Bottom of the lowest band, from local energies, in a simple cubic lattice with space group P4₂32

A particle in the infinite continuum has H = −∇² + V, where

V = 2.5 C₁ − 0.4 C₂
C₁ = sin x sin y sin z
C₂ = cos 2x cos y − cos 2x cos z + cyclic

Lengths are in units of a/2π and energies of (2πħ/a)²/2m, for a cube of side a. Reciprocal vectors G = (h, j, l) have integer entries, and |G|² = h² + j² + l². Bound the least energy E₀, which is measured from V's mean. “+ cyclic” adds the two images, under x → y → z → x, of all the terms before it in its sum.

Bounds and percentage ranges are rounded outwards (lower limits down, upper ones up). Percentages come from the printed numbers.

Term by term V ≥ −(2.5×1 + 0.4×6) = −4.9, and subdividing the cell proves V ≥ v = −2.51. To improve on E₀ ≥ −2.51, write H = (∇ + ∇S)†·(∇ + ∇S) + ε, with S real and periodic. Here ε = V + ∇²S − |∇S|² is the local energy of exp(−S). The first term is nonnegative and annihilates exp(−S), so min ε ≤ E₀ ≤ max ε (Barta).

Build S from C₁ and C₂. Each symmetrized wave C below has −∇²C = tC, so its coefficient in ∇Cᵢ·∇Cⱼ is that in CᵢCⱼ times (tᵢ + tⱼ − t)/2.

wave | t | size at most
C₁ | 3 | 1
C₂ | 5 | 6
C₃ = cos(x + y) + cos(x − y) + cyclic | 2 | 6
C₄ = cos 2x + cos 2y + cos 2z | 4 | 3
C₅ = cos 2x cos y cos z + cyclic | 6 | 3
C₆ = cos(2x + 2y) + cos(2x − 2y) + cyclic | 8 | 6
C₇ = cos 3x cos y + cos 3x cos z + cyclic | 10 | 6
C₈ = cos 2x cos 2y cos 2z | 12 | 1
C₉ = cos 3x cos 2y cos z + cos 3x cos y cos 2z + cyclic | 14 | 6
C₁₀ = sin 3x sin 2y sin z − sin 3x sin y sin 2z + cyclic | 14 | 6
C₁₁ = cos 4x + cos 4y + cos 4z | 16 | 3
C₁₂ = cos 4x cos y cos z + cyclic | 18 | 3
C₁₃ = cos(3x + 3y) + cos(3x − 3y) + cyclic | 18 | 6
C₁₄ = cos 4x cos 2y + cos 4x cos 2z + cyclic | 20 | 6

C₁² = 1/8 − (1/8) C₄ + (1/16) C₆ − (1/8) C₈, so |∇C₁|² = 3/8 − (1/8) C₄ − (1/16) C₆ + (3/8) C₈
C₁C₂ = (1/4) C₁₀, so ∇C₁·∇C₂ = −(3/4) C₁₀
C₂² = 3/2 − (3/4) C₃ + (1/2) C₄ + 2 C₅ − (1/2) C₆ − (1/2) C₇ − 3 C₈ + C₉ + (1/2) C₁₁ − C₁₂ − (1/4) C₁₃ + (1/4) C₁₄, so |∇C₂|² = 15/2 − 3 C₃ + (3/2) C₄ + 4 C₅ − (1/2) C₆ + 3 C₈ − 2 C₉ − (3/2) C₁₁ + 4 C₁₂ + C₁₃ − (5/4) C₁₄

For S = s₁C₁ + s₂C₂, ε has mean −0.375 s₁² − 7.5 s₂², and its terms include C₁ times 2.5 − 3 s₁ and C₂ times −0.4 − 5 s₂.

The coefficients 5/6 and −0.08 would make ∇²S cancel V. Tuned for a term-by-term estimate, S = 0.76 C₁ − 0.08 C₂ gives
ε = −0.2646 + 0.22 C₁ + 0.0192 C₃ + 0.0626 C₄ − 0.0256 C₅ + 0.0393 C₆ − 0.2358 C₈ + 0.0128 C₉ − 0.0912 C₁₀ + 0.0096 C₁₁ − 0.0256 C₁₂ − 0.0064 C₁₃ + 0.008 C₁₄.
The waves add up to at most 1.8874 in size, so E₀ ≥ −2.152.

Tuned for the true minimum, S = 0.69 C₁ − 0.059 C₂ gives
ε = −0.204645 + 0.43 C₁ − 0.105 C₂ + 0.010443 C₃ + 0.054291 C₄ − 0.013924 C₅ + 0.03149675 C₆ − 0.1889805 C₈ + 0.006962 C₉ − 0.061065 C₁₀ + 0.0052215 C₁₁ − 0.013924 C₁₂ − 0.003481 C₁₃ + 0.00435125 C₁₄.
Subdivision proves −0.595 ≤ ε ≤ 0.44 everywhere.

Since min ε is concave in S, it can be maximized numerically, and then proved by subdivision. The listed waves join S in order of their terms' sizes in the last ε above. The shortfall is measured from the upper end of −0.3083 ≤ E₀ ≤ −0.3082, which Ritz's method and a Schur complement give in 608 fully symmetric functions (the ground state is positive, so it has that symmetry).

waves in S | rounded coefficients of C₁, C₂ | E₀ ≥ | relative shortfall | time
C₁ and C₂ | 0.69, −0.058 | −0.595 | 93% | 0.6 s
+ C₆, C₁₀ | 0.76, −0.068 | −0.525 | 70% | 4.4 s
+ C₃, C₄, C₈ | 0.80, −0.072 | −0.394 | 28% | 0.6 s
+ C₅, C₇, C₉, C₁₁, C₁₂, C₁₃, C₁₄ | 0.80, −0.074 | −0.361 | 17% | 0.7 s

Add one wave to C₁ and C₂ and optimize again, for six of the twelve others. C₄ with a rounded coefficient of 0.026 gives E₀ ≥ −0.520 (removing 26% of the shortfall), C₆ with 0.0036 gives −0.551 (15%) and C₈ with −0.0046 gives −0.556 (14%). C₃, C₅ and C₁₀ each remove little or nothing.

Second-order perturbation theory gives −2.5²×(1/8)/3 − 0.4²×(3/2)/5 ≈ −0.308417, which is provably too low, by 0.037% to 0.071% of |E₀|.